Casimir inequalities for a spin-(½, ½, 1, 1) Heisenberg strip with four sites and one octagon per cell

Each cell n ∈ ℤ has spins aₙ, bₙ, cₙ and dₙ of lengths ½, ½, 1 and 1 (ħ = 1), and

H = Σₙ [aₙ·bₙ + aₙ·dₙ + cₙ·bₙ₊₁ + bₙ·aₙ₊₁ + dₙ·cₙ₊₁].

Bound the ground-state energy per cell, e, in exact rationals by adding angular momenta.

Bounds and percentage ranges are rounded outwards (lower ends down, upper ends up), but a fraction's decimal after ≈ is rounded to the nearest. The gap and percentages come from the printed bounds.

Averaged over n, let x = ⟨aₙ·bₙ⟩, y = ⟨aₙ·dₙ + cₙ·bₙ₊₁⟩/2, z = ⟨bₙ·aₙ₊₁⟩ and u = ⟨dₙ·cₙ₊₁⟩, so that e = x + 2y + z + u. A block here is two groups of spins, with one coupling inside each and one between them. The pairs in a group of total length A add up to [A(A + 1) − Σs(s + 1)]/2, and groups of lengths A ≥ B have a scalar product in [−B(A + 1), AB]. A block's lowest level, averaged over its images under the lattice's symmetries, is a linear inequality on the means, and a linear program combines these.

Single bonds give x ≥ −3/4, y ≥ −1, z ≥ −3/4 and u ≥ −2, so e ≥ −3/4 − 2 − 3/4 − 2 = −11/2 = −5.5.

Blocks of three spins:
- a₁·(b₁ + d₁) ≥ −½×(3/2 + 1), so x + y ≥ −5/4 (the last optimum had −7/4).
- b₁·(a₁ + a₂) ≥ −½×(1 + 1), so x + z ≥ −1 (was −3/2).
- a₂·(b₁ + d₂) ≥ −½×(3/2 + 1), so y + z ≥ −5/4 (was −7/4).
- d₁·(a₁ + c₂) ≥ −1×(3/2 + 1), so y + u ≥ −5/2 (was −3).
Then e = (1/2)(x + y) + (1/2)(x + z) + (1/2)(y + z) + (y + u) ≥ −5/8 − 1/2 − 5/8 − 5/2 = −17/4 = −4.25. An optimal point is x = −1/2, y = −3/4, z = −1/2, u = −7/4.

Blocks of four spins:
- a₂·(b₁ + b₂ + d₂) ≥ −½×(2 + 1), so x + y + z ≥ −3/2 (was −7/4).
Then e = (x + y + z) + (y + u) ≥ −3/2 − 5/2 = −4. An optimal point is x = −1/4, y = −1/2, z = −3/4, u = −2. Such blocks of five or six gain nothing in x, y, z and u alone.

All two-group blocks of up to six among seven consecutive spins (ordered a₁, b₁, c₁, d₁, a₂, …), with 15 unknowns, stay at −4.

From above, take products of blocks in which two groups at full length are coupled to their least total spin. The projection theorem gives the moments, and a bond between blocks has their product. Periods of 1 and 2 cells were searched.
- Single spins, repeated every cell: point a₁, c₁ up and b₁, d₁ down. Then x = −1/4, y = −1/2, z = −1/4 and u = −1, so e ≤ −5/2 = −2.5.
- Pairs, repeated every cell: couple a₁ with b₁ to a singlet, so that ⟨a₁·b₁⟩ = −3/4; couple d₁ with c₂ to a singlet, so that ⟨d₁·c₂⟩ = −2. Then x = −3/4, y = 0, z = 0 and u = −2, so e ≤ −11/4 = −2.75.
- Up to five spins, repeated every cell: couple a₁ + c₂ (spin 3/2) with d₁ + b₃ (spin 3/2) to a singlet, so that, for example, ⟨a₁·b₃⟩ = −5/12, ⟨d₁·c₂⟩ = −5/3 and ⟨a₁·d₁⟩ = −5/6. Then x = 0, y = −5/6, z = 0 and u = −5/3, so e ≤ −10/3 ≈ −3.3333.

Numerically, locally translation-invariant density matrices on 9 spins certify e ≥ −3.863 (2 s for the best cluster tried), and a matrix-product state of bond dimension 32 certifies e ≤ −3.623 (1 s). The gap between the rational bounds −4 and −10/3 is 0.667, about 18% of |e| ≈ 3.623. By the numerical bounds, the rational lower bound's own error is 20 to 57% of that gap.

The matrix-product state has x = −0.270, y = −0.755, z = −0.249 and u = −1.595 (uncertified). Its excess over −4, which includes its own error, is the sum of each inequality's slack times its multiplier:

inequality | slack | multiplier | product
x + y + z ≥ −3/2 | 0.226 | 1 | 0.226
y + u ≥ −5/2 | 0.150 | 1 | 0.150

These products, from the rounded means, add up to 0.376.

With coupling J on the u bonds, e = x + 2y + z + Ju. The inequalities above give:

J | optimal x, y, z, u | e ≥
0 to 1 | −1/4, −1, −1/4, −3/2 | −5/2 − (3/2)J
1 to 4 | −1/4, −1/2, −3/4, −2 | −2 − 2J